Making a bootstrap see the offset charge of a loop of three Josephson junctions

Superconducting islands 1 and 2 and the ground, 0, are joined by the junctions 1–0 (area 2), 1–2 (flux phase π) and 2–0. A junction of the default area, 1, has capacitance C and Josephson energy 1, in units of e²/2C. H = 4(n − g)ᵀc⁻¹(n − g) + V, where c is the capacitance matrix in units of C, nⱼ = −i ∂/∂φⱼ counts Cooper pairs, with no cut-off, the offset charges are g = (0.3, 0.25), and
  V = −2 cos φ₁ − cos φ₂ + cos(φ₁ − φ₂).
Bound the ground energy E₀.

Bounds, including those on the charging energy, ε and the shift, are rounded outwards (lower ones down, upper ones up). Gaps and percentages come from the printed numbers.

Here c = [3, −1; −1, 2], so the charging energy at g = 0 is 1.6n₁² + 1.6n₁n₂ + 2.4n₂². With the offsets it is 1.6n₁² + 1.6n₁n₂ + 2.4n₂² − 1.36n₁ − 1.68n₂ + 0.414. With uⱼ = exp(iφⱼ), n − g has the same commutators as n, so squares alone can't prove more than the ground energy at g = 0. But charges are integers, which makes each of these products P nonnegative:
  n₁(n₁ − 1), n₂(n₂ − 1), (n₁ + n₂)(n₁ + n₂ − 1), (n₁ − n₂)(n₁ − n₂ − 1)

Subtracting
  0.8n₂(n₂ − 1) + 0.1(n₁ + n₂)(n₁ + n₂ − 1)
leaves the charging energy 1.5n₁² + 1.4n₁n₂ + 1.5n₂² − 1.26n₁ − 0.78n₂ + 0.414, which is at least 0.1415 for all real n. Its offset can only raise the energy, so E₀ ≥ 0.1415 + min ε, where ε is the local energy of any exp F under 1.5n₁² + 1.4n₁n₂ + 1.5n₂² + V. Take
  F = 0.7 cos φ₁ + 0.3 cos φ₂ − 0.3 cos(φ₁ − φ₂)
  ∂₁F = −0.7 sin φ₁ + 0.3 sin(φ₁ − φ₂)
  ∂₂F = −0.3 sin φ₂ − 0.3 sin(φ₁ − φ₂)
  ε = −0.507 − 0.878 cos φ₁ − 0.382 cos φ₂ + 0.3675 cos 2φ₁ + 0.147 cos(φ₁ + φ₂) + 0.373 cos(φ₁ − φ₂) + 0.0675 cos 2φ₂ − 0.168 cos(2φ₁ − φ₂) − 0.072 cos(φ₁ − 2φ₂) + 0.072 cos(2φ₁ − 2φ₂)
A sum of squares proves ε ≥ −1.2, so E₀ ≥ −1.0585. On the charge states (−1, 0), (−1, 1), (0, 0), (1, 0), (2, 0),
  H = [3.374, −0.5, −1, 0, 0; −0.5, 2.494, 0.5, 0, 0; −1, 0.5, 0.414, −1, 0; 0, 0, −1, 0.654, −1; 0, 0, 0, −1, 4.094],
and the vector (0.23, −0.12, 1, 0.85, 0.18) gives E₀ ≤ −0.727.

Level L imposes ⟨O†O⟩ ≥ 0 on products of up to L of V's exponentials, or up to L − 1 and one charge, and ⟨O†PO⟩ ≥ 0 on products of up to L − 1. The duals are checked exactly. The gap is the distance to the best upper bound, relative to the shift E₀(g) − E₀(0) ≈ 0.165.

L | free moments | lower bound without P | with P | gap | seconds
1 | 20 | −1.17 | −1.09 | 1.8 | 0.03
2 | 98 | −0.9666 | −0.7955 | 0.062 | 0.5
3 | 248 | −0.9529 | −0.78575 | 0.0026 | 8

A trial state with all |nⱼ| ≤ 15 gives E₀ ≤ −0.78532. At g = 0, the last bound without P and a similar trial state put E₀(0) in [−0.9529, −0.95060], so the shift lies in [0.16485, 0.16758]. At level 2 the heaviest term with P is about 0.81 O†PO, with P = n₂(n₂ − 1) and O ≈ 1 + 0.1u₁ − 0.1u₂ − 0.1u₂⁻¹ + 0.1u₁⁻¹ + 0.1u₁u₂⁻¹ + 0.1u₁⁻¹u₂, rounded to tenths and without any smaller terms.

kept at level 2 (selected cases) | lower bound | part of the full gain
no P | −0.9666 | 0%
only ⟨P⟩ ≥ 0 | −0.8719 | 55.3%
only single islands' P | −0.8033 | 95.4%
only P = n₁(n₁ − 1) | −0.9390 | 16.1%
only P = n₂(n₂ − 1) | −0.8485 | 69.0%
only P = (n₁ + n₂)(n₁ + n₂ − 1) | −0.9201 | 27.2%
everything | −0.7955 | 100%

The last optimum without P has ⟨n⟩ = g, and its least ⟨P⟩ is ⟨n₂(n₂ − 1)⟩ = −0.16, which no integer charge allows.

As the first offset varies, with the products P shifted to follow it:

g₁ | E₀, from level 2 and a trial state
0 | [−0.847, −0.825]
0.2 | [−0.813, −0.796]
0.4 | [−0.7919, −0.7826]
0.6 | [−0.823, −0.804]
0.8 | [−0.849, −0.829]